Ground state of a quantum graph with four independent loops and four Dirichlet ends

The wires are AB, AC, BD, BE, CF, CH, EG, FI, GH, GJ, HI, HK, IK, JK, AO, EO, FO, JO of length 1. On each, the Hamiltonian is −d²/dx². At an end marked O, ψ = 0. At the vertices A to K, ψ is continuous and its outgoing slopes add up to zero. Bound the lowest level λ₁.

Bounds are rounded outwards (lower ones down, upper ones up), and the tabulated energies are rounded up. Gaps come from the printed bounds.

The total length is 18, and cutting BD would isolate a part from O, so rearrangement onto an interval with one free end gives λ₁ ≥ π²/1296 ≥ 0.00761.

The torsion function w solves −w″ = 1. Its vertex values, named after the vertices, obey Σ(own − neighbour's)/ℓ = Σℓ/2, summed over a vertex's wires, of lengths ℓ:

6A − 2B − 2C = 3
−2A + 6B − 2D − 2E = 3
−2A + 6C − 2F − 2H = 3
−2B + 2D = 1
−2B + 6E − 2G = 3
−2C + 6F − 2I = 3
−2E + 6G − 2H − 2J = 3
−C − G + 4H − I − K = 2
−2F − 2H + 6I − 2K = 3
−2G + 6J − 2K = 3
−2H − 2I − 2J + 6K = 3

So (A, B, C, D, E, F, G, H, I, J, K) = (23, 29, 31, 32, 23, 25, 31, 36, 35, 25, 35)/6.

wire | ℓ | w, with x from the first end | maximum | ∫w | ∫w²
AB | 1 | 23/6 + 3x/2 − x²/2 | 29/6 at B | 53/12 | 19.59
AC | 1 | 23/6 + 11x/6 − x²/2 | 31/6 at C | 55/12 | 21.16
BD | 1 | 29/6 + x − x²/2 | 16/3 at D | 31/6 | 26.72
BE | 1 | 29/6 − x/2 − x²/2 | 29/6 at B | 53/12 | 19.59
CF | 1 | 31/6 − x/2 − x²/2 | 31/6 at C | 19/4 | 22.65
CH | 1 | 31/6 + 4x/3 − x²/2 | 6 at H | 17/3 | 32.17
EG | 1 | 23/6 + 11x/6 − x²/2 | 31/6 at G | 55/12 | 21.16
FI | 1 | 25/6 + 13x/6 − x²/2 | 35/6 at I | 61/12 | 26.07
GH | 1 | 31/6 + 4x/3 − x²/2 | 6 at H | 17/3 | 32.17
GJ | 1 | 31/6 − x/2 − x²/2 | 31/6 at G | 19/4 | 22.65
HI | 1 | 6 + x/3 − x²/2 | 109/18 at x = 1/3 | 6 | 36.00
HK | 1 | 6 + x/3 − x²/2 | 109/18 at x = 1/3 | 6 | 36.00
IK | 1 | 35/6 + x/2 − x²/2 | 143/24 at x = 1/2 | 71/12 | 35.01
JK | 1 | 25/6 + 13x/6 − x²/2 | 35/6 at K | 61/12 | 26.07
AO | 1 | 23/6 − 10x/3 − x²/2 | 23/6 at A | 2 | 5.23
EO | 1 | 23/6 − 10x/3 − x²/2 | 23/6 at E | 2 | 5.23
FO | 1 | 25/6 − 11x/3 − x²/2 | 25/6 at F | 13/6 | 6.14
JO | 1 | 25/6 − 11x/3 − x²/2 | 25/6 at J | 13/6 | 6.14

For a positive function, the least value of −w″/w is a lower bound (Barta), so λ₁ ≥ 1/max w ≥ 0.1651. As a trial state, w gives λ₁ ≤ ∫w/∫w² ≈ 80.417/399.75, at most 0.2012.

Grounding one more vertex (ψ = 0 there) gives a lowest level of at most λ₂. The new torsion function peaks at 4.816 for A, 5.029 for B, 3.570 for C, 5.520 for D, 4.816 for E, 4.371 for F, 3.570 for G, 76/21 for H, 4.125 for I, 4.371 for J and 4.125 for K. With C grounded it has A = 2375/1559, B = 9573/3118, D = 5566/1559, E = 4080/1559, F = 4849/3118, G = 5115/1559, H = 4642/1559, I = 4935/1559, J = 8569/3118, K = 5400/1559 and peaks at D, so Barta gives λ₂ ≥ 0.280.

The energy of w is 80.417/399.75 ≈ 0.20117, and its variance is 18/399.75 − 0.20117² ≈ 0.00456. Temple's bound is 0.20117 − 0.00456/(0.28 − 0.20117), so λ₁ ≥ 0.1433, no better than Barta's 0.1651. Each further step solves −v″ = w and replaces w by v. The table gives its energy and variance, and Temple's bound both with λ₂ ≥ 0.28 and with λ₂ ≥ 0.543, which an exact count of levels proves.

step | upper | variance | lower, with 0.28 | with 0.543 | smaller gap/upper | time so far
1 | 0.2012 | 0.00456 | 0.1433 | 0.1878 | 6.7% | <1 ms
2 | 0.199797 | 4.1×10⁻⁵ | 0.19928 | 0.19967 | 0.064% | 2 ms
3 | 0.199716 | 4.2×10⁻⁶ | 0.199663 | 0.199703 | 0.0065% | 4 ms
4 | 0.19970514 | 5.5×10⁻⁷ | 0.1996982 | 0.1997035 | 0.00082% | 6 ms